A renormalized lower bound for a spin-½ chain with ZIZ, XX and Z terms

Each site n ∈ ℤ has a spin ½, with Pauli matrices Xₙ, Yₙ, Zₙ, and

H = Σₙ [ZₙZₙ₊₂ + 0.5 XₙXₙ₊₁ − 2 Zₙ].

Bound the ground-state energy per site, e, by consistent marginals that a matrix-product tensor compresses.

Bounds are rounded outwards (lower ones down, upper ones up). Gaps come from the printed numbers.

Turning every second spin by π about z makes the summand ZₙZₙ₊₂ − 0.5 XₙXₙ₊₁ − 2 Zₙ, and all below is in that frame. Take the matrix-product state with A(↑) = [[25, −3], [−3, −9]] and A(↓) = [[11, 7], [7, −9]]. On the entries 11, 12, 22 of a symmetric M, its transfer map M → ΣAMAᵀ is [[746, 4, 58], [2, −266, −36], [58, −72, 162]], with leading eigenvalue 751.71. Contracting with the fixed point [[0.910, −0.001], [−0.001, 0.090]] (shown rounded) on both sides gives ⟨ZₙZₙ₊₂⟩ = 0.4023, ⟨XₙXₙ₊₁⟩ = 0.5903 and ⟨Zₙ⟩ = 0.6548, so e ≤ −1.2024. Bond dimension χ = 48 gives e ≤ −1.24298. The best product state found has −1.17157, which puts the correlation energy at about 0.07141. Gaps to −1.24298, in brackets below, are fractions of that.

Minimizing the energy over density matrices of a window whose left and right marginals agree gives e ≥ −1.353 on 3 sites (154%), −1.288 on 4 (63%), −1.260 on 5 (24%), −1.2516 on 6 (12%), −1.2467 on 7 (5.2%) and −1.2456 on 8 (3.7%), the last in 15 s.

Beyond six sites, keep only ω = (1⊗W⊗1)ρ(1⊗W⊗1)ᵀ, of side 4χ², where W sends the inner spins to the product of their matrices: ↑↑ → [[634, −48], [−48, 90]], ↑↓ → [[254, 202], [−96, 60]], ↓↑ → [[254, −96], [202, 60]], ↓↓ → [[170, 14], [14, 130]], and so on. If R and L multiply in one more spin's matrix on the right and on the left, the next length's ω′ ⪰ 0 has tr_right ω′ = (1⊗R)ω(1⊗R)ᵀ and tr_left ω′ = (L⊗1)ω(L⊗1)ᵀ. The state is also averaged over the rotation by π about z, which the six-site ρ must respect. The true state meets all these conditions whatever the tensor, so each entry below is a lower bound on e. A column ends when it stalls, closes the gap or grows costly.

sites | side of ρ | the tensor above | a χ = 3 tensor with energy −1.2395 | a χ = 4 tensor with energy −1.24262
8 | 256 | −1.2506 (11%), 0.1 s | −1.2463 (4.6%), 0.4 s | −1.2456 (3.7%), 3 s
12 | 4096 | −1.2506 (11%), 0.2 s | −1.24551 (3.5%), 1 s | −1.24386 (1.2%), 11 s
16 | 65536 | not run | −1.2455 (3.5%), 3 s | −1.24373 (1.1%), 23 s
24 | 2²⁴ | not run | not run | −1.24371 (1.0%), 50 s

Compression leaves a gap of 0.00073 at best in this table, 3.6 times smaller than the 0.00262 of eight full sites. A random χ = 2 tensor gives −1.2509 (11%) on 12 sites. Altogether −1.24371 ≤ e ≤ −1.24298. The lower bound comes from the table's entry for 24 sites and χ = 4, and the upper from the state with χ = 48, by separate certificates that are not printed.

uncertified mean, in the turned frame | optimum on 24 sites, χ = 4 | a trial state of large χ
ZₙZₙ₊₂ | 0.1566 | 0.1577
XₙXₙ₊₁ | 0.5816 | 0.5831
Zₙ | 0.5548 | 0.5546